Checking a proposed bound for eight Majorana fermions with eight couplings

The γᵢ are Hermitian, with γᵢγⱼ + γⱼγᵢ = 2δᵢⱼ, and act on 16 states, of both fermion parities. A string is a Hermitian product such as iγ₁γ₂, and squares to 1. A bound on the lowest eigenvalue E₀ is claimed by adding the numbered lines. Is the proof sound, and is the claim true?
  (a) H = 2iγ₃γ₄ + 2γ₁γ₃γ₄γ₅ + 3γ₁γ₃γ₄γ₆ − 2γ₁γ₄γ₅γ₆ + γ₁γ₆γ₇γ₈ − γ₂γ₃γ₅γ₆ − 3γ₂γ₅γ₆γ₇ + γ₄γ₅γ₆γ₈
    (1) 2iγ₃γ₄ − 2γ₁γ₄γ₅γ₆ + γ₄γ₅γ₆γ₈ ≥ −2, as when one string is ±1 the rest have mean 0
    (2) 2γ₁γ₃γ₄γ₅ + 3γ₁γ₃γ₄γ₆ − 3γ₂γ₅γ₆γ₇ ≥ −3, as when one string is ±1 the rest have mean 0
    (3) −γ₂γ₃γ₅γ₆ + γ₁γ₆γ₇γ₈ ≥ −1, as when one string is ±1 the rest have mean 0
    Claim: E₀ ≥ −6
  (b) H = −2iγ₃γ₄ − 2γ₁γ₃γ₄γ₅ + γ₁γ₃γ₄γ₆ + 2γ₁γ₄γ₅γ₆ − γ₁γ₆γ₇γ₈ − γ₂γ₃γ₅γ₆ − 2γ₂γ₅γ₆γ₇ + 2γ₄γ₅γ₆γ₈
    (1) −2iγ₃γ₄ + 2γ₁γ₄γ₅γ₆ + 2γ₄γ₅γ₆γ₈ ≥ −2√3, as these anticommute
    (2) −2γ₁γ₃γ₄γ₅ + γ₁γ₃γ₄γ₆ − 2γ₂γ₅γ₆γ₇ ≥ −3, as these anticommute
    (3) −γ₂γ₃γ₅γ₆ − γ₁γ₆γ₇γ₈ ≥ −√2, as these anticommute
    Claim: E₀ ≥ −3 − √2 − 2√3
  (c) H = 4iγ₃γ₄ − 4γ₁γ₃γ₄γ₅ − 3γ₁γ₃γ₄γ₆ + 4γ₁γ₄γ₅γ₆ − 3γ₁γ₆γ₇γ₈ − γ₂γ₃γ₅γ₆ − 4γ₂γ₅γ₆γ₇ − 3γ₄γ₅γ₆γ₈
    (1) 4iγ₃γ₄ + 4γ₁γ₄γ₅γ₆ − 3γ₄γ₅γ₆γ₈ ≥ −√41, as these anticommute
    (2) −4γ₁γ₃γ₄γ₅ − 3γ₁γ₃γ₄γ₆ ≥ −5, as these anticommute
    (3) −γ₂γ₃γ₅γ₆ − 3γ₁γ₆γ₇γ₈ ≥ −√10, as these anticommute
    Claim: E₀ ≥ −5 − √10 − √41

Proved bounds are rounded outwards (lower ones down, upper ones up). Percentages come from the rounded numbers as printed.

(a) Line by line:
(1) (2iγ₃γ₄ − 2γ₁γ₄γ₅γ₆ + γ₄γ₅γ₆γ₈)² = 9, so the minimum is −3, not −2. It is reached where no one string is ±1.
(2) (2γ₁γ₃γ₄γ₅ + 3γ₁γ₃γ₄γ₆ − 3γ₂γ₅γ₆γ₇)² = 22, so the minimum is −√22, not −3. It is reached where no one string is ±1.
(3) (−γ₂γ₃γ₅γ₆ + γ₁γ₆γ₇γ₈)² = 2, so the minimum is −√2, not −1. It is reached where no one string is ±1.
The left sides add up to H. With lines (1), (2) and (3) corrected, the argument proves only E₀ ≥ −3 − √22 − √2 = −3 − √2 − √22 ≥ −9.1047, against the claimed −6.

For an upper bound, start from the uniform mixture with iγ₃γ₄ = γ₁γ₆γ₇γ₈ = −1, γ₂γ₅γ₆γ₇ = 1. With c = cos θ and s = sin θ, U = exp(iθG/2) has U†PU = cP + i·sPG if P anticommutes with G. Apply U in turn for
  G = iγ₁γ₂γ₃γ₄γ₅γ₇, c₁ = 21/29, s₁ = 20/29
  G = γ₁γ₃γ₅γ₆, c₂ = 15/17, s₂ = 8/17
  G = iγ₃γ₄γ₅γ₆γ₇γ₈, c₃ = 24/25, s₃ = 7/25
  G = γ₃γ₅γ₆γ₈, c₄ = 12/13, s₄ = −5/13
Only products of the fixed strings have nonzero means in the starting state, so ⟨iγ₃γ₄⟩ = −c₂c₄ = −180/221, ⟨γ₁γ₃γ₄γ₅⟩ = −s₃ = −7/25, ⟨γ₁γ₃γ₄γ₆⟩ = −s₁c₂c₃ = −288/493, ⟨γ₁γ₄γ₅γ₆⟩ = s₂c₃ = 192/425, ⟨γ₁γ₆γ₇γ₈⟩ = −c₃ = −24/25, ⟨γ₂γ₃γ₅γ₆⟩ = c₁c₂s₃s₄ = −441/6409, ⟨γ₂γ₅γ₆γ₇⟩ = c₁c₃ = 504/725, ⟨γ₄γ₅γ₆γ₈⟩ = c₂s₄ = −75/221. This gives ⟨H⟩ = 2·(−180/221) + 2·(−7/25) + 3·(−288/493) − 2·(192/425) − 24/25 + 441/6409 − 3·(504/725) − 75/221 ≤ −8.1610. That is below the claimed bound, so the claim is false.

Hence −9.1047 ≤ E₀ ≤ −8.1610, a gap of 12% of the trial energy's depth below the spectrum's mean (at 0). Numerically (uncertified) E₀ ≈ −8.4132, so the lower bound has 73% of the slack.

(b) Line by line:
(1) (−2iγ₃γ₄ + 2γ₁γ₄γ₅γ₆ + 2γ₄γ₅γ₆γ₈)² = 12, so the minimum is −2√3.
(2) (−2γ₁γ₃γ₄γ₅ + γ₁γ₃γ₄γ₆ − 2γ₂γ₅γ₆γ₇)² = 9, so the minimum is −3.
(3) (−γ₂γ₃γ₅γ₆ − γ₁γ₆γ₇γ₈)² = 2, so the minimum is −√2.
The left sides add up to H. So the proof is sound, and E₀ ≥ −3 − √2 − 2√3 ≥ −7.8784.

For an upper bound, start from the uniform mixture with iγ₃γ₄ = γ₂γ₅γ₆γ₇ = γ₁γ₆γ₇γ₈ = 1. Apply U in turn for
  G = γ₃γ₅γ₆γ₈, c₁ = 21/29, s₁ = 20/29
  G = γ₁γ₃γ₅γ₆, c₂ = 21/29, s₂ = 20/29
  G = iγ₃γ₄γ₅γ₆γ₇γ₈, c₃ = 24/25, s₃ = 7/25
  G = iγ₁γ₂γ₃γ₄γ₅γ₇, c₄ = 24/25, s₄ = 7/25
Then ⟨iγ₃γ₄⟩ = c₁c₂ = 441/841, ⟨γ₁γ₃γ₄γ₅⟩ = s₃ = 7/25, ⟨γ₁γ₃γ₄γ₆⟩ = −c₃s₄ = −168/625, ⟨γ₁γ₄γ₅γ₆⟩ = −c₁s₂c₃c₄ = −48384/105125, ⟨γ₁γ₆γ₇γ₈⟩ = c₃ = 24/25, ⟨γ₂γ₃γ₅γ₆⟩ = −s₁s₃c₄ = −672/3625, ⟨γ₂γ₅γ₆γ₇⟩ = c₃c₄ = 576/625, ⟨γ₄γ₅γ₆γ₈⟩ = −s₁ = −20/29. This gives ⟨H⟩ = −2·(441/841) − 2·(7/25) − 168/625 + 2·(−48384/105125) − 24/25 + 672/3625 − 2·(576/625) + 2·(−20/29) ≤ −6.7951.

Hence −7.8784 ≤ E₀ ≤ −6.7951, a gap of 16% of the trial energy's depth below the spectrum's mean (at 0). Numerically E₀ ≈ −7.0405, so the lower bound has 77% of the slack.

(c) Line by line:
(1) (4iγ₃γ₄ + 4γ₁γ₄γ₅γ₆ − 3γ₄γ₅γ₆γ₈)² = 41, so the minimum is −√41.
(2) (−4γ₁γ₃γ₄γ₅ − 3γ₁γ₃γ₄γ₆)² = 25, so the minimum is −5.
(3) (−γ₂γ₃γ₅γ₆ − 3γ₁γ₆γ₇γ₈)² = 10, so the minimum is −√10.
The left sides add up to H − (−4γ₂γ₅γ₆γ₇), not to H. With the missing term bounded by its size, the argument proves only E₀ ≥ −√41 − 5 − √10 − 4 = −9 − √10 − √41 ≥ −18.5655, against the claimed −5 − √10 − √41 ≈ −14.5654.

For an upper bound, start from the uniform mixture with iγ₃γ₄ = −1, γ₂γ₅γ₆γ₇ = γ₁γ₆γ₇γ₈ = 1. Apply U in turn for
  G = γ₁γ₃γ₅γ₆, c₁ = 21/29, s₁ = −20/29
  G = iγ₃γ₄γ₅γ₆γ₇γ₈, c₂ = 12/13, s₂ = 5/13
  G = γ₃γ₅γ₆γ₈, c₃ = 4/5, s₃ = 3/5
  G = iγ₁γ₂γ₃γ₄γ₅γ₇, c₄ = 12/13, s₄ = −5/13
Then ⟨iγ₃γ₄⟩ = −c₁c₃ = −84/145, ⟨γ₁γ₃γ₄γ₅⟩ = s₂ = 5/13, ⟨γ₁γ₃γ₄γ₆⟩ = −c₂s₄ = 60/169, ⟨γ₁γ₄γ₅γ₆⟩ = s₁c₂c₄ = −2880/4901, ⟨γ₁γ₆γ₇γ₈⟩ = c₂ = 12/13, ⟨γ₂γ₃γ₅γ₆⟩ = c₁s₂s₃c₄ = 756/4901, ⟨γ₂γ₅γ₆γ₇⟩ = c₂c₄ = 144/169, ⟨γ₄γ₅γ₆γ₈⟩ = c₁s₃ = 63/145. This gives ⟨H⟩ = 4·(−84/145) − 4·(5/13) − 3·(60/169) + 4·(−2880/4901) − 3·(12/13) − 756/4901 − 4·(144/169) − 3·(63/145) ≤ −14.9065. That is below the claimed bound, so the claim is false.

Hence −18.5655 ≤ E₀ ≤ −14.9065, a gap of 25% of the trial energy's depth below the spectrum's mean (at 0). Numerically E₀ ≈ −15.2761, so the lower bound has 90% of the slack.